Free energy of a spin-1 Heisenberg cluster of six sites

Quantum spins a, b, c, d, e, f of size 1 have H = ΣJ S·S′ = a·b + a·e + b·c + b·d + b·e + b·f + c·d + d·e. With ħ and Boltzmann's constant 1, bound F = −T ln Z at T = 2.

Bounds are rounded outwards (lower ones down, upper ones up), and the gaps between them come from the printed numbers.

There are 3⁶ = 729 states. With X = S(S + 1) = 2, the means mₙ of Hⁿ over them are m₁ = 0, m₂ = ΣJ²XX′/3 = (8×2²)/3 = 32/3 and, with three triangles, abe, bcd and bde, m₃ = (2/3)ΣΠ(JX) − ΣJ³XX′/6 = (2/3)(3×8) − 32/6 = 32/3. Exact integer traces give the next ones as 2704/9, 20200/27, 109240/9, 3745504/81.

Adding angular momenta, b·(a + f) ≥ −3, e·(a + b + d) ≥ −4 and (b·c + b·d + c·d) ≥ −3, so H ≥ −10. Parallel spins give the ceiling 8.

Z/729 is the mean over the spectrum of φ(x) = exp(−(1/2)x), whose derivatives alternate in sign. A Gauss, Radau or Lobatto rule replaces the spectrum by a few weighted nodes with the same first K moments. It fixes none, one or both of those two ends as nodes, and the others are the roots of an orthogonal polynomial. By Hermite's remainder it overestimates Z if it has a node at −10, and otherwise underestimates it.
K = 2: Radau gives (8/83) φ(−10) + (75/83) φ(16/15) ≈ 14.305 + 0.530, so F ≥ −18.578.
   Radau gives (6/7) φ(−4/3) + (1/7) φ(8) ≈ 1.669 + 0.003, so F ≤ −14.211.
K = 3: Lobatto gives (34/837) φ(−10) + 0.8590 φ(−6/13) + (149/1485) φ(8) ≈ 6.029 + 1.082 + 0.002, so F ≥ −17.108.
   Gauss, from the roots of 3x² − 3x − 32, gives 0.575665 φ((3 − √393)/6) + 0.4243 φ((3 + √393)/6) ≈ 2.3392 + 0.0633, so F ≤ −14.936.
K = 4: Radau, from the roots of 894x² − 2379x − 7952, gives 0.015052 φ(−10) + 0.6701 φ(−1.935) + 0.31487 φ(4.596) ≈ 2.234 + 1.763 + 0.032, so F ≥ −15.971.
   Radau, from the roots of 102x² + 195x − 692, gives 0.38738 φ(−3.7304) + 0.5591 φ(1.819) + (99/1849) φ(8) ≈ 2.5014 + 0.2252 + 0.0010, so F ≤ −15.190.
K = 5: Lobatto, from the roots of 22674x² + 10985x − 168764, gives 0.0063050 φ(−10) + 0.48579 φ(−2.9812) + 0.46371 φ(2.4967) + 0.044191 φ(8) ≈ 0.936 + 2.157 + 0.133 + 0.001, so F ≥ −15.527.
   Gauss, from the roots of 1782x³ − 3381x² − 46812x + 17056, gives 0.25368 φ(−4.4655) + 0.5929 φ(0.3569) + 0.1534 φ(6.006) ≈ 2.366 + 0.496 + 0.008, so F ≤ −15.291.
K = 6: Radau, from the roots of x³ − 3.6985x² − 21.476x + 25.592, gives 0.002825 φ(−10) + 0.3434 φ(−3.778) + 0.5353 φ(1.055) + 0.1185 φ(6.422) ≈ 0.419 + 2.271 + 0.316 + 0.005, so F ≥ −15.388.
   Radau, from the roots of x³ + 2.0722x² − 18.681x − 17.359, gives 0.1613 φ(−5.078) + 0.5398 φ(−0.8798) + 0.2666 φ(3.885) + 0.03225 φ(8) ≈ 2.043 + 0.838 + 0.038 + 0.001, so F ≤ −15.326.

Twenty traces took 0.3 s. Gaps are relative to −T ln 729 − F, which is 2.16 at the last row's midpoint, and K = 11 is skipped.
K | F ≥ | F ≤ | gap
6 | −15.388 | −15.326 | 2.9%
7 | −15.350 | −15.336 | 0.65%
8 | −15.3416 | −15.3386 | 0.14%
9 | −15.33966 | −15.33915 | 0.024%
10 | −15.339367 | −15.339272 | 0.0044%
12 | −15.3392932 | −15.3392911 | 9.7×10⁻⁵%
For the lower bound at K = 6, the bond-by-bond floor −16 gives −15.538, and the floor −7.14 from a certified diagonalization gives −15.356.

The susceptibility has χT = tr M²e^(−H/T)/Z, with M = ΣSᶻ. The same rules bound that trace, on the spectrum weighted by M², and it is divided by the opposite bound on Z. The mean of M² over all states is ΣX/3 = 4, that of M²H is (2/9)ΣJXX′ = 64/9, and higher powers of H give 544/9, 7376/27, 60496/27, 3297248/243. With K = 12:
T | F ≥ | F ≤ | χT ≥ | χT ≤
8 | −53.370 | −53.369 | 3.245 | 3.246
4 | −27.574 | −27.573 | 2.724 | 2.725
2 | −15.340 | −15.339 | 2.122 | 2.123
1 | −10.065 | −10.062 | 1.613 | 1.621
1/2 | −8.37 | −8.12 | 0.75 | 2.64